Frustration among twelve commuting Pauli strings on six qubits

Each site has a spin ½ with Pauli matrices X, Y, Z, and a string is a product of these. Using the relations among its commuting terms, find the lowest eigenvalue E₀ of
  (a) H = Z₁Z₂X₃ − X₁X₂Z₄ − X₁Z₃Z₆ − Z₁X₄X₆ + X₂Z₃Z₅ − X₃X₅X₆ − Z₄Z₅Z₆ − Y₁Z₃X₄Y₆ + Z₁Y₄Z₅Y₆ − Z₂X₃X₄X₆ − X₂Z₃Z₄Z₆ − X₃Z₄Y₅Y₆
  (b) H = −2Z₁Z₂X₄ − 2Z₁Y₃X₆ − Z₂Y₃X₅ − 2X₂Z₄Z₅ − Z₃Z₅Z₆ + X₄X₅X₆ − 2Z₁Y₂Y₄Z₅ + 2Y₁X₂Z₅Z₆ − 2Z₁Z₂X₅X₆ − Y₁Z₃Z₄Z₅ − 2Z₁X₃Z₅Y₆ + 2Y₁Y₄X₅Y₆
  (c) H = −Z₁Z₂X₃ + X₁Y₂X₄ + Z₂Z₄Z₅ − X₃Z₅X₆ − X₄X₅Z₆ − X₁X₂Y₄Z₅ + Y₁Y₂Y₄X₆ − X₁Y₂X₅Z₆ − Z₁X₃Z₄Z₅ + Z₁Y₄X₅Y₆ − Y₂Z₃X₄Z₆ − Y₂Y₃Y₅X₆
  (d) H = −4Z₁X₃X₆ − 5X₂X₃Z₅ + 4Z₂X₄X₅ + 2Z₃X₅Z₆ − 2Z₄Z₅X₆ − 4Y₁X₂Y₄Z₆ − 5X₁Z₂X₅Z₆ + 5Z₁X₃Z₄Z₅ + 4Y₁Y₃Y₄Y₅ + 4Y₁X₃X₄Y₆ + 5Y₂X₃X₄Y₅ − 4X₂X₃Z₄X₆

(a) Give each string the sign that H favours: g₁ = −Z₁Z₂X₃, g₂ = X₁X₂Z₄, g₃ = X₁Z₃Z₆, g₄ = Z₁X₄X₆, g₅ = −X₂Z₃Z₅, g₆ = X₃X₅X₆, g₇ = Z₄Z₅Z₆, g₈ = Y₁Z₃X₄Y₆, g₉ = −Z₁Y₄Z₅Y₆, g₁₀ = Z₂X₃X₄X₆, g₁₁ = X₂Z₃Z₄Z₆, g₁₂ = X₃Z₄Y₅Y₆. With the projectors uₖ = (1 − gₖ)/2,
  H = −12 + 2u₁ + 2u₂ + 2u₃ + 2u₄ + 2u₅ + 2u₆ + 2u₇ + 2u₈ + 2u₉ + 2u₁₀ + 2u₁₁ + 2u₁₂.

Where a product is −1, at least one factor is −1. Among the frustrated products are
  g₁g₄g₁₀ = (−Z₂X₃X₄X₆)(Z₂X₃X₄X₆) = −1, so u₁ + u₄ + u₁₀ ≥ 1
  g₆g₇g₁₂ = (−X₃Z₄Y₅Y₆)(X₃Z₄Y₅Y₆) = −1, so u₆ + u₇ + u₁₂ ≥ 1
  g₂g₅g₈g₉ = (−X₁Z₃Z₄Z₅)(Y₁Z₃X₄Y₆)(−Z₁Y₄Z₅Y₆) = (Z₁Y₄Z₅Y₆)(−Z₁Y₄Z₅Y₆) = −1, so u₂ + u₅ + u₈ + u₉ ≥ 1
With weights 2, 2 and 2 they add up to 2u₁ + 2u₂ + 2u₄ + 2u₅ + 2u₆ + 2u₇ + 2u₈ + 2u₉ + 2u₁₀ + 2u₁₂ ≥ 6. No coefficient exceeds H's, so E₀ ≥ −12 + 6 = −6.

The strings g₁, g₂, g₃, g₄, g₅ and g₆ are independent, so some state has g₁ = g₂ = g₃ = g₄ = g₅ = g₆ = 1. In it
  g₇ = −g₂g₃g₅ = −1
  g₈ = g₃g₄ = 1
  g₉ = −g₂g₃g₄g₅ = −1
  g₁₀ = −g₁g₄ = −1
  g₁₁ = g₂g₃ = 1
  g₁₂ = g₂g₃g₅g₆ = 1
It pays for g₇, g₉ and g₁₀, and has energy −12 + 2 + 2 + 2 = −6. The bounds meet, so E₀ = −6.

(b) Let g₁ = Z₁Z₂X₄, g₂ = Z₁Y₃X₆, g₃ = Z₂Y₃X₅, g₄ = X₂Z₄Z₅, g₅ = Z₃Z₅Z₆, g₆ = −X₄X₅X₆, g₇ = Z₁Y₂Y₄Z₅, g₈ = −Y₁X₂Z₅Z₆, g₉ = Z₁Z₂X₅X₆, g₁₀ = Y₁Z₃Z₄Z₅, g₁₁ = Z₁X₃Z₅Y₆, g₁₂ = −Y₁Y₄X₅Y₆. Then
  H = −20 + 4u₁ + 4u₂ + 2u₃ + 4u₄ + 2u₅ + 2u₆ + 4u₇ + 4u₈ + 4u₉ + 2u₁₀ + 4u₁₁ + 4u₁₂.

Among the frustrated products are
  g₁g₆g₉ = (−Z₁Z₂X₅X₆)(Z₁Z₂X₅X₆) = −1, so u₁ + u₆ + u₉ ≥ 1
  g₄g₅g₈g₁₀ = (X₂Z₃Z₄Z₆)(−Y₁X₂Z₅Z₆)(Y₁Z₃Z₄Z₅) = (−Y₁Z₃Z₄Z₅)(Y₁Z₃Z₄Z₅) = −1, so u₄ + u₅ + u₈ + u₁₀ ≥ 1
  g₇g₈g₉g₁₂ = (X₁Z₂Y₄Z₆)(Z₁Z₂X₅X₆)(−Y₁Y₄X₅Y₆) = (Y₁Y₄X₅Y₆)(−Y₁Y₄X₅Y₆) = −1, so u₇ + u₈ + u₉ + u₁₂ ≥ 1
With weights 2, 2 and 2 they add up to 2u₁ + 2u₄ + 2u₅ + 2u₆ + 2u₇ + 4u₈ + 4u₉ + 2u₁₀ + 2u₁₂ ≥ 6, so E₀ ≥ −20 + 6 = −14.

The strings g₁, g₂, g₃, g₄, g₅ and g₈ are independent, so some state has g₁ = g₂ = g₃ = g₄ = g₅ = 1, g₈ = −1. In it
  g₆ = −g₁g₂g₃ = −1
  g₇ = g₁g₄ = 1
  g₉ = g₂g₃ = 1
  g₁₀ = −g₄g₅g₈ = 1
  g₁₁ = g₂g₅ = 1
  g₁₂ = −g₁g₂g₃g₄g₈ = 1
It pays for g₆ and g₈, and has energy −20 + 2 + 4 = −14. The bounds meet, so E₀ = −14.

(c) Let g₁ = Z₁Z₂X₃, g₂ = −X₁Y₂X₄, g₃ = −Z₂Z₄Z₅, g₄ = X₃Z₅X₆, g₅ = X₄X₅Z₆, g₆ = X₁X₂Y₄Z₅, g₇ = −Y₁Y₂Y₄X₆, g₈ = X₁Y₂X₅Z₆, g₉ = Z₁X₃Z₄Z₅, g₁₀ = −Z₁Y₄X₅Y₆, g₁₁ = Y₂Z₃X₄Z₆, g₁₂ = Y₂Y₃Y₅X₆. Then
  H = −12 + 2u₁ + 2u₂ + 2u₃ + 2u₄ + 2u₅ + 2u₆ + 2u₇ + 2u₈ + 2u₉ + 2u₁₀ + 2u₁₁ + 2u₁₂.

Among the frustrated products are
  g₁g₃g₉ = (−Z₁X₃Z₄Z₅)(Z₁X₃Z₄Z₅) = −1, so u₁ + u₃ + u₉ ≥ 1
  g₂g₅g₈ = (−X₁Y₂X₅Z₆)(X₁Y₂X₅Z₆) = −1, so u₂ + u₅ + u₈ ≥ 1
With weights 2 and 2 they add up to 2u₁ + 2u₂ + 2u₃ + 2u₅ + 2u₈ + 2u₉ ≥ 4, so E₀ ≥ −12 + 4 = −8.

The strings g₁, g₂, g₃, g₄, g₅ and g₁₁ are independent, so some state has g₁ = g₂ = g₃ = g₄ = g₅ = g₁₁ = 1. In it
  g₆ = g₂g₃ = 1
  g₇ = g₁g₂g₃g₄ = 1
  g₈ = −g₂g₅ = −1
  g₉ = −g₁g₃ = −1
  g₁₀ = g₁g₃g₄g₅ = 1
  g₁₂ = g₄g₅g₁₁ = 1
It pays for g₈ and g₉, and has energy −12 + 2 + 2 = −8. The bounds meet, so E₀ = −8.

(d) Let g₁ = Z₁X₃X₆, g₂ = X₂X₃Z₅, g₃ = −Z₂X₄X₅, g₄ = −Z₃X₅Z₆, g₅ = Z₄Z₅X₆, g₆ = Y₁X₂Y₄Z₆, g₇ = X₁Z₂X₅Z₆, g₈ = −Z₁X₃Z₄Z₅, g₉ = −Y₁Y₃Y₄Y₅, g₁₀ = −Y₁X₃X₄Y₆, g₁₁ = −Y₂X₃X₄Y₅, g₁₂ = X₂X₃Z₄X₆. Then
  H = −48 + 8u₁ + 10u₂ + 8u₃ + 4u₄ + 4u₅ + 8u₆ + 10u₇ + 10u₈ + 8u₉ + 8u₁₀ + 10u₁₁ + 8u₁₂.

Among the frustrated products are
  g₁g₅g₈ = (Z₁X₃Z₄Z₅)(−Z₁X₃Z₄Z₅) = −1, so u₁ + u₅ + u₈ ≥ 1
  g₆g₇g₈g₁₁ = (−Z₁Y₂Y₄X₅)(−Z₁X₃Z₄Z₅)(−Y₂X₃X₄Y₅) = (Y₂X₃X₄Y₅)(−Y₂X₃X₄Y₅) = −1, so u₆ + u₇ + u₈ + u₁₁ ≥ 1
With weights 4 and 6 they add up to 4u₁ + 4u₅ + 6u₆ + 6u₇ + 10u₈ + 6u₁₁ ≥ 10, so E₀ ≥ −48 + 10 = −38.

The strings g₁, g₂, g₃, g₄, g₅ and g₆ are independent, so some state has g₁ = g₂ = g₃ = g₄ = g₅ = g₆ = 1. In it
  g₇ = g₁g₂g₃g₅g₆ = 1
  g₈ = −g₁g₅ = −1
  g₉ = g₂g₄g₆ = 1
  g₁₀ = g₂g₅g₆ = 1
  g₁₁ = g₂g₃ = 1
  g₁₂ = g₂g₅ = 1
It pays for g₈, and has energy −48 + 10 = −38. The bounds meet, so E₀ = −38.